Ground state of a quantum tree with four Dirichlet ends

The wires are AB, AC, AD, BE, EF, EG, FH, HI, HJ, IK, KL, KM, BO, FO, IO, KO of length 1. On each, the Hamiltonian is −d²/dx². At an end marked O, ψ = 0. At the vertices A to M, ψ is continuous and its outgoing slopes add up to zero. Bound the lowest level λ₁.

Bounds are rounded outwards (lower ones down, upper ones up), and the tabulated energies are rounded up. Gaps come from the printed bounds.

The total length is 16, and cutting AB, AC, AD, EG, HJ, KL or KM would isolate a part from O, so rearrangement onto an interval with one free end gives λ₁ ≥ π²/1024 ≥ 0.00963.

The torsion function w solves −w″ = 1. Its vertex values, named after the vertices, obey Σ(own − neighbour's)/ℓ = Σℓ/2, summed over a vertex's wires, of lengths ℓ:

6A − 2B − 2C − 2D = 3
−2A + 6B − 2E = 3
−2A + 2C = 1
−2A + 2D = 1
−2B + 6E − 2F − 2G = 3
−2E + 6F − 2H = 3
−2E + 2G = 1
−2F + 6H − 2I − 2J = 3
−2H + 6I − 2K = 3
−2H + 2J = 1
−I + 4K − L − M = 2
−2K + 2L = 1
−2K + 2M = 1

So (A, B, C, D, E, F, G, H, I, J, K, L, M) = (577, 372, 618, 618, 416, 296, 457, 349, 238, 390, 242, 283, 283)/82.

wire | ℓ | w, with x from the first end | maximum | ∫w | ∫w²
AB | 1 | 577/82 − 2x − x²/2 | 7.037 at A | 5.870 | 34.98
AC | 1 | 577/82 + x − x²/2 | 309/41 at C | 7.370 | 54.34
AD | 1 | 577/82 + x − x²/2 | 309/41 at D | 7.370 | 54.34
BE | 1 | 186/41 + 85x/82 − x²/2 | 208/41 at E | 4.888 | 23.92
EF | 1 | 208/41 − 79x/82 − x²/2 | 208/41 at E | 4.425 | 19.76
EG | 1 | 208/41 + x − x²/2 | 5.573 at G | 5.407 | 29.25
FH | 1 | 148/41 + 47x/41 − x²/2 | 4.256 at H | 4.016 | 16.17
HI | 1 | 349/82 − 35x/41 − x²/2 | 4.256 at H | 3.663 | 13.57
HJ | 1 | 349/82 + x − x²/2 | 195/41 at J | 4.589 | 21.09
IK | 1 | 119/41 + 45x/82 − x²/2 | 3.053 at x = 45/82 | 3.010 | 9.06
KL | 1 | 121/41 + x − x²/2 | 3.451 at L | 3.285 | 10.81
KM | 1 | 121/41 + x − x²/2 | 3.451 at M | 3.285 | 10.81
BO | 1 | 186/41 − 331x/82 − x²/2 | 186/41 at B | 2.352 | 7.25
FO | 1 | 148/41 − 255x/82 − x²/2 | 148/41 at F | 1.888 | 4.65
IO | 1 | 119/41 − 197x/82 − x²/2 | 119/41 at I | 1.535 | 3.06
KO | 1 | 121/41 − 201x/82 − x²/2 | 121/41 at K | 1.559 | 3.16

For a positive function, the least value of −w″/w is a lower bound (Barta), so λ₁ ≥ 1/max w ≥ 0.1326. As a trial state, w gives λ₁ ≤ ∫w/∫w² ≈ 64.51/316.2, at most 0.2041.

Grounding one more vertex (ψ = 0 there) gives a lowest level of at most λ₂. The new torsion function peaks at 4.261 for A, 4 for B, 4.420 for C, 4.420 for D, 5 for E, 19/3 for F, 6.196 for G, 97/14 for H, 80/11 for I, 7.224 for J, 193/26 for K, 7.485 for L and 7.485 for M. With B grounded it has A = 5/2, C = 3, D = 3, E = 11/5, F = 12/5, G = 27/10, H = 7/2, I = 13/5, J = 4, K = 14/5, L = 33/10, M = 33/10 and peaks at J, so Barta gives λ₂ ≥ 0.250.

The energy of w is 64.51/316.2 ≈ 0.2040, and its variance is 16/316.2 − 0.2040² ≈ 0.00898. Temple's bound is 0.2040 − 0.00898/(0.25 − 0.2040), so λ₁ ≥ 0.0087, no better than Barta's 0.1326. Each further step solves −v″ = w and replaces w by v. The table gives its energy and variance, and Temple's bound both with λ₂ ≥ 0.25 and with λ₂ ≥ 0.35, which an exact count of levels proves.

step | upper | variance | lower, with 0.25 | with 0.35 | smaller gap/upper | time so far
1 | 0.20402 | 0.00898 | 0.0087 | 0.1425 | 30% | <1 ms
2 | 0.18502 | 0.00122 | 0.1662 | 0.1776 | 4.0% | 2 ms
3 | 0.1797 | 0.000328 | 0.1750 | 0.1777 | 1.1% | 5 ms
4 | 0.17826 | 8.6×10⁻⁵ | 0.17706 | 0.17775 | 0.29% | 7 ms

With the bound on λ₂ at 1.96 times the last energy, this converges slowly. On a wire of length ℓ, a solution of energy k² is fixed by its end values, which allows an exact count. The number of levels below k² is Σ⌊kℓ/π⌋ plus the number of negative Gaussian pivots of the vertex matrix with diagonal Σ cot kℓ and off-diagonals −1/sin kℓ.

Here every kℓ is below π, so only the pivots count.

k | pivots, A to M | count
0.4216 | 6.69, 5.80, 1.20, 0.315, 3.98, 5.19, 0.299, 3.87, 5.15, 0.225, 5.38, 1.12, 0.016 | 0
0.4217 | 6.69, 5.79, 1.20, 0.314, 3.98, 5.19, 0.297, 3.86, 5.14, 0.215, 5.23, 1.09, −0.106 | 1

The count alone gives 0.177746 ≤ λ₁ ≤ 0.177831. The iteration's best lower bound is sharper, so in all 0.17775 ≤ λ₁ ≤ 0.177831.